Effective mass along ∇x from the ground state's density, in a triclinic lattice with space group P1̄

In the infinite continuum, H = −∇² + (∇²√ρ)/√ρ has ground state √ρ, where

ρ = 1 − 0.35 C₁ + 0.35 C₂ + 0.2 C₃
C₁ = cos x
C₂ = cos y
C₃ = cos(y − z)

The coordinates are the phases of the reciprocal basis vectors, in which ∇² = ∂x² + 0.5∂x∂y + 0.25∂x∂z + 1.25∂y² + 0.75∂y∂z + 1.5∂z². For small k along ∇x the lowest band is φ|k|². Bound φ = m/m*, which is also a mean-field condensate's superfluid fraction at this density.

Bounds are rounded outwards (lower ones down, upper ones up). Percentages come from the printed numbers.

For periodic u, the state √ρ exp(iκ(x + u)) has energy κ²J, where J = ⟨ρ|∇(x + u)|²⟩ is a mean over the cell. The best u is exact to order κ², so φ = min J. Term by term, 0.1 ≤ ρ ≤ 1.9, so φ ≥ 0.1. By Cauchy–Schwarz, any conserved current also gives a lower bound. A uniform one gives φ ≥ 1/⟨1/ρ⟩ ≥ 0.80. At fixed x, ρ averages to 1 − 0.35 cos x, so the best u(x) gives the harmonic mean of that, φ ≤ 0.937.

Any u has a residual r = ∇·ρ∇(x + u), and correcting it would lower J by exactly ⟨r (−∇·ρ∇)⁻¹ r⟩. Replacing ρ there by its extremes puts the minimum between J − R/0.1 and J − R/1.9, where R = ⟨r (−∇²)⁻¹ r⟩. These twelve waves are needed, with −∇²f = tf:

wave | t | mean square
f₁ = sin x | 1 | 1/2
f₂ = sin y | 1.25 | 1/2
f₃ = sin(y − z) | 2 | 1/2
f₄ = sin z | 1.5 | 1/2
f₅ = sin(x − y) | 1.75 | 1/2
f₆ = sin(x + y) | 2.75 | 1/2
f₇ = sin(x − y + z) | 2.75 | 1/2
f₈ = sin(x + y − z) | 3.25 | 1/2
f₉ = sin 2x | 4 | 1/2
f₁₀ = sin 2y | 5 | 1/2
f₁₁ = sin(2y − z) | 5 | 1/2
f₁₂ = sin(2y − 2z) | 8 | 1/2

∇x·∇C₁ = −f₁, ∇x·∇C₂ = −0.25 f₂ and ∇x·∇C₃ = −0.125 f₃. So u = 0 has r = 0.35 f₁ − 0.0875 f₂ − 0.025 f₃ and R = 0.35²×(1/2)/1 + 0.0875²×(1/2)/1.25 + 0.025²×(1/2)/2 ≈ 0.06447, giving 0.355 ≤ φ ≤ 0.967, which gains nothing from below. Next vary u in f₁, f₂ and f₃.

−∇·(C₁∇f₁) = f₉
−∇·(C₂∇f₁) = (3/8) f₅ + (5/8) f₆
−∇·(C₃∇f₁) = (7/16) f₇ + (9/16) f₈
−∇·(C₁∇f₂) = −(1/2) f₅ + (3/4) f₆
−∇·(C₂∇f₂) = (5/4) f₁₀
−∇·(C₃∇f₂) = (3/16) f₄ + (17/16) f₁₁
−∇·(C₁∇f₃) = −(15/16) f₇ + (17/16) f₈
−∇·(C₂∇f₃) = −(9/16) f₄ + (23/16) f₁₁
−∇·(C₃∇f₃) = 2 f₁₂

With coefficients c₁, c₂ and c₃, J = 1 − 0.35 c₁ + 0.0875 c₂ + 0.025 c₃ + 0.5 c₁² + 0.625 c₂² + c₃². Near its minimum, u = 0.35 f₁ − 0.07 f₂ − 0.01 f₃ has J ≈ 0.9355 and
r = −0.005 f₃ + 0.00065625 f₄ − 0.0336875 f₅ − 0.0949375 f₆ − 0.02734375 f₇ − 0.04309375 f₈ + 0.1225 f₉ + 0.030625 f₁₀ + 0.01990625 f₁₁ + 0.004 f₁₂.
Then R ≈ 0.00440 (its largest parts being 43% from f₉, 37% from f₆ and 7.4% from f₅), so 0.891 ≤ φ ≤ 0.934. The best u has the symmetry of ∇x·∇ρ, and all such waves up to a cutoff give:

symmetrized waves in u | J ≤ | φ ≥ | φ ≤ | width/(1 − φ) | time
5 with t ≤ 2 | 0.936 | 0.893 | 0.934 | 58% | 0.6 ms
11 with t ≤ 3.5 | 0.934 | 0.909 | 0.932 | 33% | 0.4 ms
25 with t ≤ 6 | 0.9307 | 0.9251 | 0.9304 | 7.5% | 0.9 ms
56 with t ≤ 10.5 | 0.92994 | 0.92897 | 0.92989 | 1.3% | 1 ms
124 with t ≤ 18 | 0.92981 | 0.92964 | 0.92980 | 0.23% | 2 ms
274 with t ≤ 30.25 | 0.929778 | 0.929752 | 0.929777 | 0.036% | 4 ms
519 with t ≤ 46.5 | 0.9297734 | 0.9297697 | 0.9297732 | 0.0050% | 14 ms

So 1.0755311 ≤ m*/m ≤ 1.0755352. Second order in ρ − 1 gives 1 − 0.06447, which is provably too high, by about 8.2% of 1 − φ. Along ∇y, φ lies in [0.9216, 0.9217], so that direction is heavier. Along ∇z, φ lies in [0.9850, 0.9851], so that direction is lighter.

Changing the modulation gives:

ρ | second order | certified φ
1 − 0.175 C₁ + 0.175 C₂ + 0.1 C₃ | 0.9839 | [0.9835, 0.9836]
1 + 0.35 C₂ + 0.2 C₃ | 0.9968 | [0.9966, 0.9967]
1 − 0.35 C₁ + 0.2 C₃ | 0.9386 | [0.9360, 0.9361]
1 − 0.35 C₁ + 0.35 C₂ | 0.9357 | [0.9308, 0.9309]